Zero-point energy of FBaCl with the exact kinetic energy

In FBaCl, let ρ₁ and ρ₂ be the vectors from the central Ba to F and Cl, in units of 2.199 and 2.772 Å, and θ the angle between them. Put uᵢ = 1/|ρᵢ|, zᵢ = 1 − uᵢ and d = cos θ + 0.551. With the commonest isotopes and the centre of mass removed, in cm⁻¹,

H = −0.1835∇₁² − 0.06274∇₂² − (0.159∇₁ + 0.1261∇₂)² + V₁ + V₂ + (0.1835u₁² + 0.06274u₂²)(26300d² − 1200d³) + W,
V₁ = 242000z₁² − 246000z₁³ + 5000000z₁⁶,
V₂ = 210000z₂² − 301000z₂³ + 20000000z₂⁶,
W = 45000z₁z₂ + 12000z₁u₁d + 14000z₂u₂d.

The potential was fitted to B3LYP/def2-TZVPP gradients near equilibrium, except for the sixth powers, which were added to keep each Vᵢ above most of its quadratic term. The rounded numbers define H. Bound the lowest of its levels E₀ ≤ E₁ ≤ … with zero angular momentum. All claims are about this model, not about experiment.

Bounds, including any figure marked "at least", are rounded outwards (lower ones down, upper ones up), and the coefficients of inequalities in the safe direction. Gaps and percentages come from the printed bounds.

Three steps lead to a solvable operator below H. The term with the sum of gradients is the central Ba atom's kinetic energy, which is nonnegative and is dropped. By Sturm's theorem V₁ ≥ 199000z₁² and V₂ ≥ 174000z₂². And completing squares, 45000z₁z₂ ≥ −17800z₁² − 28500z₂², 12000z₁u₁d ≥ −24900z₁² − 7900·0.1835u₁²d² and 14000z₂u₂d ≥ −98900z₂² − 7900·0.06274u₂²d².

At zero angular momentum ψ depends only on the lengths ρᵢ and on c = cos θ, and on ρ₁ρ₂ψ each −∇ᵢ² acts as −∂²/∂ρᵢ² + uᵢ²L², with L² = −∂_c(1 − c²)∂_c. What is left therefore separates, since both bonds see the same angular operator L² + 18400d² − 1200d³. Its lowest levels λ are at least 112.11, 336.24 and 558.03, as found in Legendre polynomials with the potential among high degrees replaced by its minimum.

Each bond is then a Kratzer problem k(−∂²/∂ρ² + λu²) + Dz², with levels D(1 − g/n²) for g = D/k and n = v + ½ + √(g + λ + ¼), v = 0, 1, …. For Ba–F, k = 0.1835 and D = 199000 − 17800 − 24900 = 156300, so g ≈ 851771 and the lowest has n − √g ≈ 0.560870 and an energy of at least 189.79. For Ba–Cl, k = 0.06274 and D = 174000 − 28500 − 98900 = 46600, so g ≈ 742748 and the lowest has n − √g ≈ 0.565185 and an energy of at least 61.06. Adding the two bonds' energies at the same λ, for quanta (v₁, v₂, angular), gives E₀ ≥ 250.85 from (0, 0, 0), E₁ ≥ 305.91 from (0, 0, 1), E₂ ≥ 358.59 from (0, 1, 0) and E₃ ≥ 360.38 from (0, 0, 2) (100 ms).

That bound on E₀ is 137 under the best upper bound below, or 35% of E₀. In the best trial state below (uncertified), the central atom's kinetic energy accounts for 29 of it, the lowered stretching curves for 31 and the cross terms for 63; the other 14 is gained by relaxing the state.

Temple's inequality needs a bound on E₁ above E₀ ≈ 388.1, and 305.91 is below it. Call the separable operator H₀. The levels of H₀ + t(H − H₀) rise with t, so a lower bound at one t holds at all larger t, and for H. If at some t a level's Ritz value is under the known bound on the next, Lehmann's method bounds that level and all lower ones from below. Starting from the separable state (0, 2, 0), with 520 functions (30 s):

t | known | Ritz value of the level beneath, at this t | new bounds
0.12 | E₆ ≥ 465.96 | 457.5 | E₅ ≥ 457.5
0.18 | E₅ ≥ 457.5 | 451.9 | E₄ ≥ 451.7
0.26 | E₄ ≥ 451.7 | 444.6 | E₃ ≥ 444.6
0.44 | E₃ ≥ 444.6 | 440.0 | E₂ ≥ 439.9
0.84 | E₂ ≥ 439.9 | 436.3 | E₁ ≥ 436.2

Now take ρ₁^1077.9 exp(−1077ρ₁) ρ₂^1635.1 exp(−1634ρ₂) (1 − cos θ)^94(1 + cos θ)^27 times a polynomial in ρ₁, ρ₂ and cos θ. All integrals are rational multiples of its norm (4.2 s). The Ritz energy ε is an upper bound, and with E₁ ≥ 436.2 and the variance σ², Temple's lower bound is ε − σ²/(436.2 − ε), provided that the denominator is positive.

degree | functions | ε | σ² | Temple's bound | gap/E₀
0 | 1 | 390.1 | 1173 | 364.6 | 6.6%
2 | 10 | 388.3 | 92.47 | 386.3 | 0.52%
4 | 35 | 388.087 | 3.770 | 388.007 | 0.021%
6 | 84 | 388.0808 | 0.3277 | 388.0739 | 0.0018%
8 | 165 | 388.08014 | 0.04801 | 388.07913 | 0.00026%
10 | 286 | 388.08007 | 0.009089 | 388.07987 | 5.2×10⁻⁵%

So 388.07987 ≤ E₀ ≤ 388.08007 for FBaCl. The harmonic frequencies of this H are 449.138, 257.672 and 71.317, and half their sum, 389.0635, is too high by at least 0.98. The best state has ⟨z₁⟩ = 0.00174, ⟨z₂⟩ = 0.00128 and ⟨d⟩ = −0.0044, uncertified.

Gaps and ratios use the printed bounds unless stated. Intermediate decimals and uncertified values are each rounded from full precision, but the half sum and the gain from relaxing use the printed ones. The final lower bound is the row of degree 10.